Order of two Bloch levels at A in a tetragonal lattice with space group P4₂/mnm

A particle in the infinite continuum has H = −∇² + V, with

V = 0.8 C₁ + 0.8 C₂
C₁ = cos x cos z + cos y cos z
C₂ = sin x sin y cos z

The coordinates are the phases bᵢ·r of the cell's reciprocal basis, so ∇² = ∂x² + ∂y² + 0.75∂z², with energies in units of ħ²b₁²/2m. Reciprocal vectors G = (h, j, l) have integer entries, and |G|² = h² + j² + 0.75l².

At Bloch vector k = (1/2, 1/2, 1/2), sector A is odd under (x, y, z) → (x + π, −y + π, z + π) and (−y, −x, −z). Sector B is even under (−y, −x, z) and (x, y, −z), and odd under (y, x, z). Bound their lowest levels, E_A and E_B, and Δ = E_B − E_A.

Bounds are rounded outwards (lower ones down, upper ones up), and each term in a sum's upper bound is rounded up. Percentages and bounds on Δ come from the printed numbers.

Term by term V ≥ −(0.8×2 + 0.8×1) = −2.4, and subdividing the cell proves V ≥ v = −1.61.

Sector A has symmetrized waves of kinetic energy 0.6875, 2.1875, 2.6875, …, of which eight are needed.

function | kinetic energy t | mean square
f₁ = sin(x/2 + y/2) cos(z/2) − sin(x/2 − y/2) sin(z/2) | 0.6875 | 1/2
f₂ = sin(x/2 + y/2) cos(3z/2) + sin(x/2 − y/2) sin(3z/2) | 2.1875 | 1/2
f₃ = sin(3x/2 + y/2) sin(z/2) − sin(3x/2 − y/2) cos(z/2) − sin(x/2 + 3y/2) sin(z/2) + sin(x/2 − 3y/2) cos(z/2) | 2.6875 | 1
f₄ = sin(3x/2 + y/2) cos(z/2) + sin(3x/2 − y/2) sin(z/2) + sin(x/2 + 3y/2) cos(z/2) + sin(x/2 − 3y/2) sin(z/2) | 2.6875 | 1
f₅ = sin(3x/2 + y/2) sin(3z/2) + sin(3x/2 − y/2) cos(3z/2) − sin(x/2 + 3y/2) sin(3z/2) − sin(x/2 − 3y/2) cos(3z/2) | 4.1875 | 1
f₆ = sin(3x/2 + y/2) cos(3z/2) − sin(3x/2 − y/2) sin(3z/2) + sin(x/2 + 3y/2) cos(3z/2) − sin(x/2 − 3y/2) sin(3z/2) | 4.1875 | 1
f₇ = sin(3x/2 + 3y/2) cos(z/2) − sin(3x/2 − 3y/2) sin(z/2) | 4.6875 | 1/2
f₈ = sin(3x/2 + 3y/2) cos(3z/2) + sin(3x/2 − 3y/2) sin(3z/2) | 6.1875 | 1/2

C₁f₁ = (1/4) f₄ + (1/4) f₆
C₂f₁ = (1/8) f₁ + (1/8) f₂ − (1/8) f₃ + (1/8) f₅ − (1/8) f₇ − (1/8) f₈
Vf₁ = 0.1 f₁ + 0.1 f₂ − 0.1 f₃ + 0.2 f₄ + 0.1 f₅ + 0.2 f₆ − 0.1 f₇ − 0.1 f₈

So f₁ has energy θ = 0.6875 + 0.1 = 0.7875, and squared couplings (after normalization) w₂ = 0.1² = 0.01, w₃ = 0.1²×2 = 0.02, w₄ = 0.2²×2 = 0.08, w₅ = 0.1²×2 = 0.02, w₆ = 0.2²×2 = 0.08, w₇ = 0.1² = 0.01 and w₈ = 0.1² = 0.01. W = V − v is nonnegative with mean 1.71 in f₁, so Cauchy–Schwarz gives W ≥ |Wf₁⟩⟨Wf₁|/⟨f₁, Wf₁⟩ (Aronszajn). This rank-one term lifts the lowest level of −∇² + v from −0.9225 to at least E, for any E between that and the next level, 0.5775, at which Σ w/(t + v − E) ≤ 1.71²/(E + 0.9225) − 1.71. At E = 0.49 the left side is 0.01/0.0875 + 0.1/0.5875 + 0.1/2.0875 + 0.01/2.5875 + 0.01/4.0875 ≤ 0.115 + 0.171 + 0.048 + 0.004 + 0.003 = 0.341 and the right is at least 0.36, so E_A ≥ 0.49. V averages 0.1 in f₄, so f₁ + u f₄ has energy (0.7875 + 0.8 u + 5.575 u²)/(1 + 2 u²), and u = −0.098 gives E_A ≤ 0.75.

Sector B starts at t = 0.6875, 2.1875, 2.6875, …, of which eight are needed.

function | t | mean square
g₁ = sin(x/2 − y/2) cos(z/2) | 0.6875 | 1/4
g₂ = sin(x/2 − y/2) cos(3z/2) | 2.1875 | 1/4
g₃ = sin(3x/2 + y/2) cos(z/2) − sin(x/2 + 3y/2) cos(z/2) | 2.6875 | 1/2
g₄ = sin(3x/2 − y/2) cos(z/2) + sin(x/2 − 3y/2) cos(z/2) | 2.6875 | 1/2
g₅ = sin(3x/2 + y/2) cos(3z/2) − sin(x/2 + 3y/2) cos(3z/2) | 4.1875 | 1/2
g₆ = sin(3x/2 − y/2) cos(3z/2) + sin(x/2 − 3y/2) cos(3z/2) | 4.1875 | 1/2
g₇ = sin(3x/2 − 3y/2) cos(z/2) | 4.6875 | 1/4
g₈ = sin(3x/2 − 3y/2) cos(3z/2) | 6.1875 | 1/4

C₁g₁ = (1/4) g₄ + (1/4) g₆
C₂g₁ = −(1/8) g₁ − (1/8) g₂ − (1/8) g₃ − (1/8) g₅ + (1/8) g₇ + (1/8) g₈
Vg₁ = −0.1 g₁ − 0.1 g₂ − 0.1 g₃ + 0.2 g₄ − 0.1 g₅ + 0.2 g₆ + 0.1 g₇ + 0.1 g₈

Here θ = 0.6875 − 0.1 = 0.5875, and w₂ = 0.1² = 0.01, w₃ = 0.1²×2 = 0.02, w₄ = 0.2²×2 = 0.08, w₅ = 0.1²×2 = 0.02, w₆ = 0.2²×2 = 0.08, w₇ = 0.1² = 0.01 and w₈ = 0.1² = 0.01. Now W has mean 1.51, and E = 0.37 lies between −0.9225 and 0.5775. The sum is 0.01/0.2075 + 0.1/0.7075 + 0.1/2.2075 + 0.01/2.7075 + 0.01/4.2075 ≤ 0.049 + 0.142 + 0.046 + 0.004 + 0.003 = 0.244, against 1.51²/1.2925 − 1.51 ≥ 0.254, so E_B ≥ 0.37. V averages −0.1 in g₄, so g₁ + u g₄ has energy (0.5875 + 0.8 u + 5.175 u²)/(1 + 2 u²), and u = −0.098 gives E_B ≤ 0.55.

So far −0.38 ≤ Δ ≤ 0.06, which leaves the order open. Now let P project on a sector's n functions of least kinetic energy, listed above or not. Ritz's upper bound ignores the rest. Schur's lower bound keeps the couplings to them, but lowers V to −1.61 among them. Aronszajn's lowers W = V + 1.61 ≥ 0 to WP(PWP)⁻¹PW, and also bounds the second level, which Temple's inequality needs.

sector | n | Ritz (upper) | Schur | Aronszajn | Temple | (upper − best lower)/splitting | time
A | 1 | 0.79 | 0.47 | 0.49 | no bound | 134% | 4 ms
A | 4 | 0.740 | 0.685 | 0.688 | 0.647 | 23% | 4 ms
A | 9 | 0.7080 | 0.7068 | 0.7068 | 0.7030 | 0.53% | 4 ms
A | 21 | 0.707157 | 0.707090 | 0.707091 | 0.706659 | 0.029% | 5 ms
A | 48 | 0.70709890 | 0.70709870 | 0.70709870 | 0.70709628 | 8.9×10⁻⁵% | 8 ms
B | 1 | 0.59 | 0.35 | 0.37 | −9.06 | 98% | 3 ms
B | 4 | 0.521 | 0.456 | 0.460 | 0.422 | 27% | 3 ms
B | 9 | 0.4845 | 0.4823 | 0.4824 | 0.4771 | 0.94% | 4 ms
B | 21 | 0.482861 | 0.482785 | 0.482786 | 0.482375 | 0.033% | 5 ms
B | 48 | 0.48279509 | 0.48279494 | 0.48279494 | 0.48279340 | 6.7×10⁻⁵% | 6 ms

Hence −0.22430396 ≤ Δ ≤ −0.22430361, and B is lower. Among all the levels at this k (uncertified), E_A is shared by bands 5 and 6 and E_B is shared by bands 3 and 4.

First-order perturbation theory gives Δ = −0.2. Second order gives 0.7875 − 0.01/1.5 − 0.1/2 − 0.1/3.5 − 0.01/4 − 0.01/5.5 ≈ 0.69794 for A, which is provably too low, by about 4.1% of |Δ|. For B it gives 0.5875 − 0.01/1.5 − 0.1/2 − 0.1/3.5 − 0.01/4 − 0.01/5.5 ≈ 0.49794, which is provably too high, by about 6.8% of |Δ|.

Against E_B ≈ 0.482795, at n = 9 the Ritz value, 0.484426, is 0.001631 too high and the Schur bound, 0.482386, is 0.000409 too low. The omitted part of the state has mean kinetic energy 7.4 and mean potential −0.4 (uncertified), where the bound assumes −1.61. Giving every omitted function the least of their kinetic energies, 6.6875, makes the Schur bound 0.482024, which multiplies its error by 1.9. Using the floor −2.4 instead makes the Schur bound 0.482012, which multiplies its error by 1.9.